Casimir bounds for Mn₈ as a ring of 8

All 8 sites are Mn²⁺ (s = 5/2). H = Σ J Sᵢ·Sⱼ over 8 bonds (model values, cm⁻¹):
J = 3 on 1–2, 1–8, 2–3, 3–4, 4–5, 5–6, 6–7, 7–8
Bound E₀, the lowest of its 1,679,616 energies, by splitting H into solvable pieces.

Bounds are rounded outwards (lower ones down, upper ones up). Gaps, the slack and its shares come from the printed numbers.

If H is a sum of pieces, E₀ is at least the sum of their lowest eigenvalues. S(A) sums the spins on the sites A, so S(A)² = Σ s(s+1) + 2Σ Sᵢ·Sⱼ. Two such spins of sizes a and b, coupled to c (written a ⊗ b → c), have S(A)·S(B) = [c(c+1) − a(a+1) − b(b+1)]/2. Images are under the 16 symmetries generated by (2 8)(3 7)(4 6) and (1 2 3 4 5 6 7 8).

Minimizing each bond, E₀ ≥ −8×3×(5/2)×(5/2 + 1) = −210. That would need S₁·S(2,8) = −2×8.75 = −17.5, below its minimum −15.

A star is a site with some of its neighbours. A linear program shares the couplings among stars:
  1.5 S₁·S(2,8) ≥ −1.5×(5/2)×(5 + 1) = −22.5 [8 images]
Pairs in several pieces get their full J: 2×1.5 = 3 on 1–2 (and pairs equivalent by symmetry). So E₀ ≥ −8×22.5 = −180.

Any state's mean energy bounds E₀ from above. A collinear state with 2, 4, 6, 8 down satisfies every bond and gives −8×18.75 = −150. In a coupled state Sᵢ acts as gᵢS(A) (projection theorem), with g = 1 at first. Joining A to B adds the energy K times the product S(A)·S(B), where K = Σ J gᵢgⱼ over the bonds between them:
  Align S(1,7) to 5: g = 1/2.
  Align S(4,6) to 5: g = 1/2.
  S(4,6) with S₅, 5 ⊗ 5/2 → 5/2: product (8.75 − 30 − 8.75)/2 = −15, K = 2×3×(1/2) = 3, energy −45; g scales by (30 − 15)/8.75 = 12/7 and −5/7.
  S(1,7) with S₈, 5 ⊗ 5/2 → 5/2: product (8.75 − 30 − 8.75)/2 = −15, K = 2×3×(1/2) = 3, energy −45; g scales by (30 − 15)/8.75 = 12/7 and −5/7.
  S₂ with S(4,5,6), 5/2 ⊗ 5/2 → 5: product (30 − 8.75 − 8.75)/2 = 6.25, K = 0, energy 0; g scales by 1/2 and 1/2.
  S(1,7,8) with S₃, 5/2 ⊗ 5/2 → 5: product (30 − 8.75 − 8.75)/2 = 6.25, K = 0, energy 0; g scales by 1/2 and 1/2.
  S(1,3,7,8) with S(2,4,5,6), 5 ⊗ 5 → 0: product (0 − 30 − 30)/2 = −30, K = 2×3×(3/7)×(1/2) + 3×(1/2)×(1/2) + 3×(3/7)×(3/7) = 507/196, energy −7605/98.
So E₀ ≤ −2×45 − 7605/98 = −16425/98, with S = 0.

method | certified E₀ | relative gap to −174.33
8 bonds | ≥ −210.00 | 20%
+ 8 stars | ≥ −180.00 | 3.3%
+ mixtures of S(A)², S(B)², S(A)·S(B) (<0.1 s) | ≥ −180.00 | 3.3%
SDP, ⟨O†O⟩ ≥ 0 for O linear in the spins (4 moments, <0.1 s) | ≥ −210.01 | 20%
SDP, O quadratic (42 moments, <0.1 s) | ≥ −174.81 | 0.28%
collinear | ≤ −150.00 | 14%
coupled | ≤ −167.60 | 3.9%
matrix-product state (80 multiplets kept, S = 0, 0.8 s) | ≤ −174.33 | 0

Uncertified ⟨Sᵢ·Sⱼ⟩, averaged over images, in the matrix-product state (coupled state in brackets): −7.26 (−6.98) on 1–2. The last split's slack, −174.33 + 180 = 5.67, divides among its pieces by how far their means in that state (from unrounded correlations) exceed their minima:
piece | mean | minimum | share with images
1.5 S₁·S(2,8) | −21.791 | −22.5 | 100%